Bose–Bose mixture on the kagome lattice at filling 1/4 + 1/4

Each site of the infinite kagome lattice (corner-sharing triangles) holds any number of bosons a and b, with n = n_a + n_b. A site has 4 neighbours.
H = −Σ_⟨ij⟩ K_ij + Σ u_i, with K_ij = a_i†a_j + b_i†b_j + h.c. and u = 15n_a(n_a − 1) + 15n_b(n_b − 1) + 15n_a n_b.
Bound e, the lowest energy per site at mean density ⟨n_a⟩ = 1/4 and ⟨n_b⟩ = 1/4.

Bounds and percentage ranges are rounded outwards (lower ends down, upper ends up), and the tail's coefficients down. Gaps and other percentages come from the printed numbers.

Anderson's bound writes H as a sum of overlapping cluster Hamiltonians h, each at least its lowest level. Single bonds need no chemical potential here. Each h conserves N = Σ n, so small N can be diagonalized (levels at or near the minimum are rounded down, to certified floors). For the tail of large N, h is bounded by a sum of one-site floors, since ±K_ij ≤ n_i + n_j, and minimizing over the composition gives u ≥ (45/4)n² − 15n.
A bond has h = −K₁₂ + ¼(u₁ + u₂). On |a, b⟩, |ab, 0⟩ (symmetrized) it is [0, −2; −2, 15/4]. For N = 0…2 the lowest levels, with their (N_a, N_b), are 0, −1.0001 (1, 0), −0.866 (1, 1). For whole n the floor is 2.8125n² − 4.75n ≥ 3n − 4.9375 on each end, so h ≥ 3N − 9.875, which is at least −0.875 from N = 3 on. So e ≥ 2 × (−1.0001) ≥ −2.001.

For the star of bonds around a site, let h be 0.53u + 0.58n at the centre, plus the mean of 0.47u + 0.44n − 2K over its 4 neighbours. For N = 0…8 the lowest levels, with their (N_a, N_b), are 0, −0.682 (1, 0), −0.9553 (1, 1), −0.9562 (2, 1), −0.749 (2, 2), −0.075 (3, 2), 1.418 (3, 3), 3.201 (4, 3), 5.144 (4, 4). For whole n the floor is 5.9625n² − 9.37n ≥ 2n − 5.4075 on the centre and 1.3218n² − 2.1525n ≥ 2n − 3.0178 on each of 4 tips, so h ≥ 2N − 17.4787, which is at least 0.5213 from N = 9 on. The stars add up to H with u replaced by u + 1.02n, so e ≥ −0.51 − 0.9562 ≥ −1.467.

Trial states bound e from above. The best Gutzwiller product of one-site states that was found has probabilities P(0), P(1), … ≈ 0.511, 0.479, 0.010, <0.001, … with |⟨a⟩| = 0.42 and |⟨b⟩| = 0.42. From its unrounded amplitudes, on-site energy 0.195 and hopping −1.3997 give e ≤ −1.204. Products of clusters of 2 sites, holding 1/4 of the bonds, give −1.223. Those of 3 sites, holding 1/2 of the bonds, give −1.250.

In the table, a cluster's bonds first have equal weights within a class, each with its share of its ends. Then each u, n_a, n_b and bond gets its own weight. The chemical potential is optimized for every entry. Sectors up to the listed N are certified one by one, on symmetric states, which hold the lowest level by Perron–Frobenius. A double star is a bond and every bond that touches it. A star's rim is the bonds among its tips. 'With all neighbours' adds every adjacent site, and all bonds among them. An asterisk means that the tail's floor is reached, so a higher N could do better. Gaps from the reweighted bounds to −1.250 are relative to T = 1.43, the size of the hopping energy in the cluster product.
clusters | sites | N ≤ | states in the largest sector | e ≥ (equal) | e ≥ (reweighted) | gap | seconds
bonds | 2 | 18 | 50 | −2.001 | −2.001 | 53% | 0.4
pairs of adjacent bonds | 3 | 5 | 32 | −1.622 | −1.622 | 26% | 0.1
triangles | 3 | 5 | 12 | −1.593 | −1.593 | 24% | 0.06
stars | 5 | 8 | 347 | −1.469 | −1.466 | 15% | 0.6
stars with their rims | 5 | 8 | 748 | −1.486 | −1.464 | 15% | 0.9
double stars | 7 | 10 | 33911 | −1.574* | −1.422* | 12% | 26
bonds with all neighbours | 7 | 10 | 33911 | −1.452 | −1.420* | 12% | 22

For the bonds with all neighbours, leaving the weights of n, of u or of the bonds unoptimized gives −1.427, −1.430 or −1.451. With all weights free, also making equivalent sites agree on every P(n) up to n = 4 adds nothing visible. Thus −1.420 ≤ e ≤ −1.250, and the Gutzwiller bound is too high by 3.2% to 16% of T.

With the hopping scaled by s, using reweighted stars with their rims:
s | e ≥ | Gutzwiller e ≤
1/4 | −0.325 | −0.262
1/2 | −0.681 | −0.551
3/4 | −1.062 | −0.866
5/4 | −1.882 | −1.564
3/2 | −2.313 | −1.943
2 | −3.202 | −2.744
As e is concave in s, the true hopping energy at s = 1 is at least (−3.202 + 1.25)/1 = −1.952 and at most (−1.25 + 0.325)/0.75 < −1.233.